Energy bounds for the spin-½ Heisenberg chain with Fibonacci bonds

An infinite chain has spins Sₙ of length ½ (ħ = 1). A bond of type A adds −0.5 Sₙ·Sₙ₊₁ to H, and one of type B adds Sₙ·Sₙ₊₁. The letters are those of the infinite word that A → AB, B → A generates. Bound the ground-state energy per site, e.

Bounds are rounded outwards (lower ones down, upper ones up). Gaps come from the printed bounds.

The word begins ABAABABAABAABABAABABAABA. The letter counts transform by [[1, 1], [1, 0]], with leading eigenvalue (1 + √5)/2, so A and B have frequencies (−1 + √5)/2 and (3 − √5)/2. Counting longer words in the substituted ones gives theirs likewise. Share each term equally among the windows of three spins that hold it. H is the sum of the windows' operators, so e is at least the mean of their lowest levels.

bonds | frequency | operator | lowest level
AA | −2 + √5 | −0.25 S₁·S₂ − 0.25 S₂·S₃ | −0.125
AB | (3 − √5)/2 | −0.25 S₁·S₂ + 0.5 S₂·S₃ | −(1 + 2√7)/16 ≈ −0.39322
BA | (3 − √5)/2 | 0.5 S₁·S₂ − 0.25 S₂·S₃ | −(1 + 2√7)/16 ≈ −0.39322

So e ≥ −0.3300.

On four spins equal shares give −0.3272. Shares may depend on the word, if they still add up along the chain. These optimized and rounded ones do better:

bonds | frequency | operator | lowest level
AAB | −2 + √5 | −0.5 S₂·S₃ + 0.5 S₃·S₄ | −√3/4 ≈ −0.4330
ABA | (3 − √5)/2 | 0 | 0
BAA | −2 + √5 | 0.5 S₁·S₂ − 0.5 S₂·S₃ | −√3/4 ≈ −0.4330
BAB | (7 − 3√5)/2 | 0.5 S₁·S₂ − 0.5 S₂·S₃ + 0.5 S₃·S₄ | −(1 + 2√7)/8 ≈ −0.7864

So e ≥ −0.3192.

On five spins equal shares give −0.3217. These optimized and rounded ones do better:

bonds | frequency | operator | lowest level
AABA | −2 + √5 | −0.15 S₂·S₃ + 0.25 S₃·S₄ − 0.1 S₄·S₅ | −√3/8 ≈ −0.2165
ABAA | −2 + √5 | −0.1 S₁·S₂ + 0.25 S₂·S₃ − 0.15 S₃·S₄ | −√3/8 ≈ −0.2165
ABAB | (7 − 3√5)/2 | −0.1 S₁·S₂ + 0.45 S₂·S₃ − 0.15 S₃·S₄ + 0.05 S₄·S₅ | −0.3865
BAAB | −2 + √5 | 0.25 S₁·S₂ − 0.25 S₂·S₃ − 0.25 S₃·S₄ + 0.25 S₄·S₅ | −(1 + √6)/8 ≈ −0.4312
BABA | (7 − 3√5)/2 | 0.05 S₁·S₂ − 0.15 S₂·S₃ + 0.45 S₃·S₄ − 0.1 S₄·S₅ | −0.3865

So e ≥ −0.3168.

From above, cut the chain into blocks in symmetrized ground states, so that cut bonds average to zero. For example, open blocks have ground energies −0.125 for A, −0.750 for B, −0.908 for AAB, −0.866 for ABA and −1.521 for BAB. Optimized cuts give e ≤ −0.286 for blocks of up to 2 spins, −0.3007 for 4, −0.3046 for 6, −0.3070 for 8, −0.3070 for 10, −0.3075 for 12 and −0.3083 for 14. With up to six, the main blocks are BAABA (33% of the spins), BAAB (28%) and ABAAB (21%). After 15 substitutions A and B become blocks of 1597 and 987 spins that tile the chain with the frequencies of A and B. On them, matrix-product states of bond dimension 16 have energies of at most −495.02 and −306.28, so the mean energy over the mean length gives e ≤ −0.31006.

In the optimized lower bounds below, each window may pass to the next any operator on their common spins, which can beat the shares printed above. A gap is the distance to −0.31006, as a fraction of |e| ≈ 0.31006.

spins | words | equal shares | gap | optimized | gap | time
3 | 3 | −0.3300 | 6.4% | −0.3300 | 6.4% | 0.1 s
4 | 4 | −0.3272 | 5.5% | −0.3192 | 2.9% | 0.2 s
5 | 5 | −0.3217 | 3.8% | −0.3164 | 2.0% | 0.3 s
6 | 6 | −0.321 | 3.5% | −0.3112 | 0.37% | 0.5 s
7 | 7 | −0.3175 | 2.4% | −0.31081 | 0.24% | 0.7 s
8 | 8 | −0.3169 | 2.2% | −0.31076 | 0.23% | 3 s

Hence −0.31076 ≤ e ≤ −0.31006. The lower bound comes from the optimized windows of eight spins in this table, by a separate certificate that is not printed.